Relaxation rate of a facilitated spin chain with a softened constraint

In equilibrium the sites of an infinite chain independently hold 0 or 1, with probabilities 1/5 and 4/5. Site i is redrawn at rate 1 if at least one of the sets {i − 2, i − 1, i + 1} and {i − 1, i + 1, i + 2} holds only 1's, and at rate 1/20 otherwise. Bound the generator's gap Δ.

All bounds are rounded outwards (lower ones down, upper ones up). The percentage width comes from the printed bounds, as does the percentage after “at least”, which is rounded down.

Minus the generator is H = Σhᵢ, where hᵢ = g(1 − average over site i), and the rate g depends on the context, which is written with a dot for that site. Comparison with independent sites gives Δ ≥ 1/20.

On 2 free sites (in parentheses) between fixed ones, the nonzero blocks of H are
00(00,01,10,11)00 (and 7 more with this spectrum): [[8,−4,−4,0], [−1,5,0,−4], [−1,0,5,−4], [0,−1,−1,2]]/100, eigenvalues 0, 1/20 (×2), 1/10
00(00,01,10,11)11 (and 3 more with this spectrum): [[8,−4,−4,0], [−1,5,0,−4], [−1,0,81,−80], [0,−1,−20,21]]/100, characteristic polynomial x(20x − 1)(2000x² − 2200x + 181), eigenvalues 0, 1/20, 0.0896, 1.01
01(00,01,10,11)10 (and 3 more with this spectrum): [[8,−4,−4,0], [−1,81,0,−80], [−1,0,81,−80], [0,−20,−20,40]]/100, characteristic polynomial x(100x − 81)(100x² − 129x + 10), eigenvalues 0, 0.0828, 81/100, 1.21

On 3 free sites, the slowest blocks of H are
00(000,001,010,011,100,101,110,111)00 (and 3 more with this spectrum): [[12,−4,−4,0,−4,0,0,0], [−1,9,0,−4,0,−4,0,0], [−1,0,9,−4,0,0,−4,0], [0,−1,−1,6,0,0,0,−4], [−1,0,0,0,9,−4,−4,0], [0,−1,0,0,−1,6,0,−4], [0,0,−1,0,−1,0,6,−4], [0,0,0,−1,0,−1,−1,3]]/100, eigenvalues 0, 1/20 (×3), 1/10 (×3), 3/20
00(000,001,010,011,100,101,110,111)10 (and 3 more with this spectrum): [[12,−4,−4,0,−4,0,0,0], [−1,9,0,−4,0,−4,0,0], [−1,0,9,−4,0,0,−4,0], [0,−1,−1,6,0,0,0,−4], [−1,0,0,0,9,−4,−4,0], [0,−1,0,0,−1,82,0,−80], [0,0,−1,0,−1,0,82,−80], [0,0,0,−1,0,−20,−20,41]]/100, eigenvalues 0, 1/20, 0.0774, 0.0895, 1/10, …

A short certificate, checked exactly, is M = 0.5{h₁,h₂} + 0.5{h₂,h₃} + {h₁,h₃} + ΣᵢΣ_P aᵢ(P) g(P) Pᵢ ≥ 0, where h = Σg(P) P, with one projector P for each context:
context | g | a₁, a₂, a₃ | g − Σa
00·00 | 1/20 | 0, 0.05, −0.06 | 0.06
00·01, 10·01 | 1/20 | 0, 0, −0.01 | 0.06
00·10, 01·00 | 1/20 | 0, −0.03, 0.02 | 0.06
00·11 | 1/20 | 0.01, 0, −0.02 | 0.06
01·01 | 1/20 | −0.18, 0.17, 0 | 0.06
01·10 | 1/20 | 0, 0.04, −0.05 | 0.06
01·11 | 1 | 0.55, 0.09, 0.3 | 0.06
10·00, 11·00 | 1/20 | −0.02, 0, 0.01 | 0.06
10·10 | 1/20 | 0, 0.17, −0.18 | 0.06
10·11 | 1/20 | 0.01, 0.17, −0.19 | 0.06
11·01 | 1/20 | −0.19, 0.17, 0.01 | 0.06
11·10 | 1 | 0.3, 0.1, 0.54 | 0.06
11·11 | 1 | 0.4, 0.2, 0.34 | 0.06
The anticommutators have total weight 1 at each distance up to 2, as in H², and farther terms commute and have products ≥ 0. So the translates of M add up to at most H² − 0.06H, and Δ ≥ 0.06.

Upper bounds. A test function Σₓe^(ikx)uₓ gives Δ ≤ f/S, its Dirichlet form over its variance, per site. Below, [w] is 1 where the string w occurs and 0 elsewhere. For u = [00] at k = 0, f sums probability × rate × |change|² over one direction of each move that contributes: 0(1→0)0 4/125 × 1/100 × 4; 0(1→0)1 16/125 × 1/100 × 1; 1(1→0)0 16/125 × 1/100 × 1. S is the Fourier sum of the covariances at all distances, and both come from unrounded values. The best few distinct bounds from each length of string, with k the best multiple of π/2 or π/3 for each u:
u | mean | covariance at distance 0, 1, … | k | S | f | Δ ≤
[0] | 1/5 | 4/25 | 0 | 4/25 | 0.1014 | 0.634
[00] | 1/25 | 24/625, 4/625 | 0 | 32/625 | 12/3125 | 3/40
[11] | 16/25 | 144/625, 64/625 | π | 16/625 | 8/3125 | 1/10
[000] | 1/125 | 124/15625, 24/15625, 4/15625 | 0 | 36/3125 | 97/78125 | 97/900
[001] | 4/125 | 484/15625, −16/15625, −16/15625 | 0 | 84/3125 | 177/78125 | 59/700
[1001] | 16/625 | 0.0249, −0.000655, −0.000655, 64/390625 | 2π/3 | 0.0266 | 0.00258 | 0.0970
[10001] | 16/3125 | 0.00509, −0.0000262, −0.0000262, −0.0000262, … | π | 0.005159 | 0.0007175 | 0.140
[001001] | 16/15625 | 0.00102, −1.05×10⁻⁶, −1.05×10⁻⁶, 0.0000317, … | 2π/3 | 0.001091 | 0.0001905 | 0.175
Optimizing u on 2, 3, 7, 9 sites (2, 4, 64, 256 parameters, 0.7 s) gives Δ ≤ 0.07447, 0.07422, 0.074175, 0.074171 at k = 0.

Lower bounds. Let εₘ be the least nonzero level of m consecutive terms with the worst fixed boundary. Terms more than 2 apart commute, so their products are ≥ 0, and ‖h‖ ≤ 1. Squaring the block and adding its translates, as Knabe did, then gives Δ ≥ (mεₘ − 2²)/(m − 2), which no length below makes positive. More flexibly, a semidefinite program makes Σᵢⱼhᵢhⱼ/(m − |i − j|) − γΣhᵢ/m + Y⊗1 − 1⊗Y ≥ 0 on the block, where Y acts on the excited states of m − 1 terms, within each class of strings that they connect. Over all translates Y cancels and only distant products are missing, so H² ≥ γH and Δ ≥ γ.
m | largest matrix | εₘ ≥ | that boundary | unknowns in Y | γ | seconds
3 | 8 | 1/20 | 00…00 | 96 | 0.0714 | 0.1
4 | 16 | 1/20 | 00…00 | 448 | 0.07333 | 0.2
5 | 32 | 1/20 | 00…00 | 1920 | 0.074077 | 3
6 | 64 | 1/20 | 00…00 | – | not run | 0.03
7 | 128 | 0.049999 | 00…00 | – | not run | 0.1
8 | 256 | 0.049999 | 00…00 | – | not run | 0.6

What mattered at m = 5. Each version of that inequality is limited by a worst block state (uncertified), whose products at distance 0, 1, … add up to about the best γ, in units of its energy. With Y = 0 it has 50, ≈0, ≈0, ≈0, 50% of its energy on successive terms (averaged over degenerate states), whereas Y forces equal shares.
version | % of its energy in the leading contexts | products by distance | γ
Y = 0 | 00·11: 16, 10·11: 16, 11·00: 16, 11·01: 16, the rest: 36 | 0.0500, ≈0, ≈0, ≈0, ≈0 | 0.0499
no products beyond distance 2 | 10·11: 23, 11·01: 23, 10·01: 19, 01·01: 7, the rest: 28 | 0.0608, 0.0154, −0.0028 | 0.07342
full | 10·11: 24, 11·01: 24, 10·01: 20, 01·01: 6, the rest: 26 | 0.0580, 0.0168, −0.0010, ≈0, 0.0002 | 0.074077

So 0.074077 ≤ Δ ≤ 0.074171, a width of 0.13% of the upper bound. The level ε₈ ≤ 0.050001, with 50, ≈0, ≈0, ≈0, ≈0, ≈0, ≈0, 50% of its energy on successive terms (averaged over its degenerate states), lies at least 32% below Δ: the ends put it inside the bulk gap.